Certifying the spin gap of a 12-site piece of the triangular lattice in the Hubbard model

The sites, with one orbital each, lie on a triangular grid:

                   1   2
 3   4   5   6   7   8
   9      10  11
            12

The 18 nearest-neighbour bonds are 1–2, 3–4–5–6–7–8, 10–11–12, 1–7, 1–8, 2–8, 3–9, 4–9, 5–10, 6–10, 6–11, 7–11 and 10–12. The Hamiltonian is H = −t Σ hᵢⱼ + U Σ nᵢ↑nᵢ↓, where hᵢⱼ = Σσ (c†ᵢσ cⱼσ + h.c.) hops along a bond. Here t = 1 and U = 4, so energies are in units of t.

For 10 electrons in this finite lattice model, E(S) is the lowest energy with total spin S. Which spin lies lowest, and by how much?

Bounds are rounded outwards (lower ones down, upper ones up). Gaps and ratios come from the rounded numbers.

The one-electron levels are −3.411, −2.443, −2.086, −0.676, −0.458, 0.637, 1 (three times), 1.534, 1.903 and 2, so 10 free electrons close a shell below a gap of 1.095. Site by site, the frontier orbitals are (0.11, 0.47, −0.09, 0.05, 0.20, −0.30, −0.53, 0.11, −0.09, 0.35, −0.16, 0.42) at −0.458 and (0.16, −0.51, −0.24, 0.39, 0.23, −0.40, 0.25, 0.16, −0.24, −0.13, −0.08, 0.34) at 0.637. The table has the first four of the six possible spins.

S | multiplets | free electrons | E(S) ≤ (Lanczos vector)
0 | 169,884 | −18.15 | −11.853
1 | 283,140 | −17.05 | −11.394
2 | 141,570 | −15.38 | −10.554
3 | 30,030 | −12.29 | −9.057

The trial states suggest Δ = E(1) − E(0) ≈ 0.459, but a positive lower bound on Δ needs a lower bound on E(1) above −11.853. We minimize ⟨H⟩ over moments for which ⟨A†B⟩ is a positive semidefinite matrix, and verify the dual solution in interval arithmetic. The sector enters as ⟨A†Z⟩ = 0 for Z = Σnᵢ − 10 and the total Sᶻ − S and S⁺, which annihilate a multiplet's top state. Moments are averaged over the four permutations of the sites that preserve H. Rung 0 draws A and B from 1, cᵢσ, nᵢ, nᵢ↑nᵢ↓, cᵢ↑cᵢ↓ and the spins Sᵢ, and each later rung adds a family, all together with adjoints, spin-rotated images and i ↔ j.

rung | added | moments | seconds | E(0) ≥ | E(1) ≥ | Δ ≥ | Δ ≤
0 | – | 347 and 635 | 0.4 | −18.098 | −17.019 | −5.166 | 6.704
1 | nᵢ↓cᵢ↑ on the 12 sites | 486 and 913 | 0.6 | −13.062 | −12.721 | −0.868 | 1.668
2 | Sᶻᵢcⱼ↑ + S⁻ᵢcⱼ↓ on the 18 bonds | 1271 and 2576 | 8.1 | −12.337 | −11.947 | −0.094 | 0.943

No rung proves Δ > 0: the last leaves 0.553 between the bounds on E(1), which is 1.2 times the expected gap. The differences of each rung's two lower bounds, 0.341 and 0.390 from rung 1 on, are only estimates. At rung 1, a rotation-invariant mixture with only ⟨S²⟩ ≥ 2 has 486 moments and gives E(1) ≥ −13.062, a loss of 0.341. Keeping Sᶻ = 1 but dropping the condition on S⁺ gives −12.721, with no loss at these digits.

Some uncertified moments at rung 2, beside the symmetry-averaged trial states', are:

moment | S = 0, optimum | S = 0, trial | S = 1, optimum | S = 1, trial
⟨Sᶻ₁⟩ | 0.000 | 0.000 | 0.024 | −0.010
⟨Sᶻ₂⟩ | 0.000 | 0.000 | 0.211 | 0.330
⟨Sᶻ₃⟩ | 0.000 | 0.000 | 0.084 | 0.011
⟨Sᶻ₄⟩ | 0.000 | 0.000 | 0.054 | 0.115
⟨Sᶻ₅⟩ | 0.000 | 0.000 | 0.090 | −0.027
⟨Sᶻ₆⟩ | 0.000 | 0.000 | 0.099 | 0.178
⟨Sᶻ₇⟩ | 0.000 | 0.000 | 0.099 | 0.168
⟨Sᶻ₁₀⟩ | 0.000 | 0.000 | 0.030 | 0.026
⟨h₁₂⟩ | 0.923 | 0.956 | 0.795 | 0.698
⟨h₁₇⟩ | 0.720 | 0.670 | 0.762 | 0.796
⟨h₁₈⟩ | 1.237 | 1.252 | 1.187 | 1.274
⟨h₃₄⟩ | 0.892 | 0.868 | 0.893 | 0.740
⟨h₃₉⟩ | 1.274 | 1.323 | 1.108 | 1.344
⟨h₄₅⟩ | 0.967 | 1.027 | 0.901 | 1.035
⟨h₅₆⟩ | 0.877 | 0.890 | 0.768 | 0.701
⟨h₅,₁₀⟩ | 0.843 | 0.834 | 0.845 | 0.965
electrons per orbital at −0.676 | 1.691 | 1.758 | 1.513 | 1.631
electrons per orbital at −0.458 | 1.641 | 1.743 | 1.355 | 1.110
electrons per orbital at 0.637 | 0.399 | 0.196 | 0.714 | 0.965
electrons per orbital at 1.000 | 0.121 | 0.107 | 0.189 | 0.128

For other values of U the first rungs give these lower bounds on Δ.

U | E(0) ≤ | E(1) ≤ | difference | rung 1 | rung 2
−8 | −45.519 | −40.857 | 4.662 | 2.296 | 2.766
−2 | −23.139 | −21.672 | 1.467 | 0.779 | 0.924
1 | −16.138 | −15.203 | 0.935 | 0.687 | 0.841
2 | −14.429 | −13.657 | 0.772 | 0.117 | 0.512
8 | −9.205 | −9.050 | 0.155 | −1.676 | −0.631
16 | −7.406 | −7.356 | 0.050 | −1.894 | −0.771